Testing the pair occupations of five fermion modes

Let pᵢ = ⟨nᵢ⟩ and pᵢⱼ = ⟨nᵢnⱼ⟩, in percent. Does any state, with any mixture of particle numbers, have these values?
  (a) p₁ = 75, p₂ = 35, p₃ = 35, p₄ = 65, p₅ = 45, p₁₂ = 30, p₁₃ = 35, p₁₄ = 50, p₁₅ = 30, p₂₃ = 0, p₂₄ = 35, p₂₅ = 35, p₃₄ = 20, p₃₅ = 0, p₄₅ = 45
  (b) p₁ = 6, p₂ = 48, p₃ = 42, p₄ = 30, p₅ = 32, p₁₂ = 0, p₁₃ = 0, p₁₄ = 0, p₁₅ = 0, p₂₃ = 18, p₂₄ = 12, p₂₅ = 2, p₃₄ = 2, p₃₅ = 16, p₄₅ = 6
  (c) p₁ = 64, p₂ = 50, p₃ = 52, p₄ = 70, p₅ = 56, p₁₂ = 34, p₁₃ = 32, p₁₄ = 34, p₁₅ = 28, p₂₃ = 24, p₂₄ = 24, p₂₅ = 30, p₃₄ = 48, p₃₅ = 30, p₄₅ = 32
  (d) p₁ = 50, p₂ = 40, p₃ = 70, p₄ = 65, p₅ = 55, p₁₂ = 40, p₁₃ = 35, p₁₄ = 30, p₁₅ = 25, p₂₃ = 25, p₂₄ = 30, p₂₅ = 15, p₃₄ = 35, p₃₅ = 40, p₄₅ = 30

(a) A two-body density matrix must obey the N-representability conditions D, G and Q. Their diagonal parts say that a pair's four outcomes have nonnegative probabilities, pᵢⱼ, pᵢ − pᵢⱼ, pⱼ − pᵢⱼ and 100 − pᵢ − pⱼ + pᵢⱼ:
modes | both | first only | second only | neither
1 2 | 30 | 45 | 5 | 20
1 3 | 35 | 40 | 0 | 25
1 4 | 50 | 25 | 15 | 10
1 5 | 30 | 45 | 15 | 10
2 3 | 0 | 35 | 35 | 30
2 4 | 35 | 0 | 30 | 35
2 5 | 35 | 0 | 10 | 55
3 4 | 20 | 15 | 45 | 20
3 5 | 0 | 35 | 45 | 20
4 5 | 45 | 20 | 0 | 35
For three modes, the unknown ⟨nᵢnⱼnₖ⟩ cancels between opposite outcomes. All three agree with probability 100 − pᵢ − pⱼ − pₖ + pᵢⱼ + pᵢₖ + pⱼₖ (the T1 condition), and i alone differs with pᵢ − pᵢⱼ − pᵢₖ + pⱼₖ (T2):
modes | agree | each alone differs
1 2 3 | 20 | 10, 40, 30
1 2 4 | 40 | 30, 20, 10
1 2 5 | 40 | 50, 0, 10
1 3 4 | 30 | 10, 30, 30
1 3 5 | 10 | 10, 30, 50
1 4 5 | 40 | 40, 0, 20
2 3 4 | 20 | 20, 50, 10
2 3 5 | 20 | 0, 70, 10
2 4 5 | 70 | 10, 20, 0
3 4 5 | 20 | 60, 0, 20

All pass, and a mixture of occupations has these values: 10% 00000, 10% 00011, 5% 01011, 10% 10000, 15% 10100, 20% 10110, 30% 11011.

(b) For pairs:
modes | both | first only | second only | neither
1 2 | 0 | 6 | 48 | 46
1 3 | 0 | 6 | 42 | 52
1 4 | 0 | 6 | 30 | 64
1 5 | 0 | 6 | 32 | 62
2 3 | 18 | 30 | 24 | 28
2 4 | 12 | 36 | 18 | 34
2 5 | 2 | 46 | 30 | 22
3 4 | 2 | 40 | 28 | 30
3 5 | 16 | 26 | 16 | 42
4 5 | 6 | 24 | 26 | 44
For triples:
modes | agree | each alone differs
1 2 3 | 22 | 24, 30, 24
1 2 4 | 28 | 18, 36, 18
1 2 5 | 16 | 8, 46, 30
1 3 4 | 24 | 8, 40, 28
1 3 5 | 36 | 22, 26, 16
1 4 5 | 38 | 12, 24, 26
2 3 4 | 12 | 20, 34, 34
2 3 5 | 14 | 44, 10, 32
2 4 5 | 10 | 40, 14, 36
3 4 5 | 20 | 30, 38, 12

All pass. But X = 2n₁ + n₂ + n₃ + n₄ + n₅ − 1 is a whole number, so X(X − 1)/2 ≥ 0. As n² = n, its mean in percent would be
  100 − p₁ − p₂ − p₃ − p₄ − p₅ + 2p₁₂ + 2p₁₃ + 2p₁₄ + 2p₁₅ + p₂₃ + p₂₄ + p₂₅ + p₃₄ + p₃₅ + p₄₅ = 100 − 6 − 48 − 42 − 30 − 32 + 18 + 12 + 2 + 2 + 16 + 6 = −2,
so no state has these values.

(c) For pairs:
modes | both | first only | second only | neither
1 2 | 34 | 30 | 16 | 20
1 3 | 32 | 32 | 20 | 16
1 4 | 34 | 30 | 36 | 0
1 5 | 28 | 36 | 28 | 8
2 3 | 24 | 26 | 28 | 22
2 4 | 24 | 26 | 46 | 4
2 5 | 30 | 20 | 26 | 24
3 4 | 48 | 4 | 22 | 26
3 5 | 30 | 22 | 26 | 22
4 5 | 32 | 38 | 24 | 6
For triples:
modes | agree | each alone differs
1 2 3 | 24 | 22, 24, 30
1 2 4 | 8 | 20, 26, 46
1 2 5 | 22 | 32, 14, 32
1 3 4 | 28 | 46, 6, 20
1 3 5 | 18 | 34, 18, 30
1 4 5 | 4 | 34, 32, 30
2 3 4 | 24 | 50, 4, 22
2 3 5 | 26 | 26, 28, 20
2 4 5 | 10 | 28, 44, 18
3 4 5 | 32 | 6, 20, 42

All pass. But X = n₁ + n₂ − n₃ + 2n₄ + n₅ − 2 is a whole number, so X(X − 1)/2 ≥ 0. Its mean in percent would be
  300 − 2p₁ − 2p₂ + 3p₃ − 3p₄ − 2p₅ + p₁₂ − p₁₃ + 2p₁₄ + p₁₅ − p₂₃ + 2p₂₄ + p₂₅ − 2p₃₄ − p₃₅ + 2p₄₅ = 300 − 128 − 100 + 156 − 210 − 112 + 34 − 32 + 68 + 28 − 24 + 48 + 30 − 96 − 30 + 64 = −4,
so no state has these values.

(d) For pairs:
modes | both | first only | second only | neither
1 2 | 40 | 10 | 0 | 50
1 3 | 35 | 15 | 35 | 15
1 4 | 30 | 20 | 35 | 15
1 5 | 25 | 25 | 30 | 20
2 3 | 25 | 15 | 45 | 15
2 4 | 30 | 10 | 35 | 25
2 5 | 15 | 25 | 40 | 20
3 4 | 35 | 35 | 30 | 0
3 5 | 40 | 30 | 15 | 15
4 5 | 30 | 35 | 25 | 10
For triples:
modes | agree | each alone differs
1 2 3 | 40 | 0, 10, 50
1 2 4 | 45 | 10, 0, 45
1 2 5 | 35 | 0, 10, 55
1 3 4 | 15 | 20, 30, 35
1 3 5 | 25 | 30, 20, 25
1 4 5 | 15 | 25, 30, 30
2 3 4 | 15 | 20, 40, 25
2 3 5 | 15 | 40, 20, 25
2 4 5 | 15 | 25, 20, 40
3 4 5 | 15 | 25, 40, 20

All pass, and a mixture of occupations has these values: 15% 00011, 15% 00101, 20% 00110, 10% 10101, 15% 11010, 10% 11100, 15% 11111.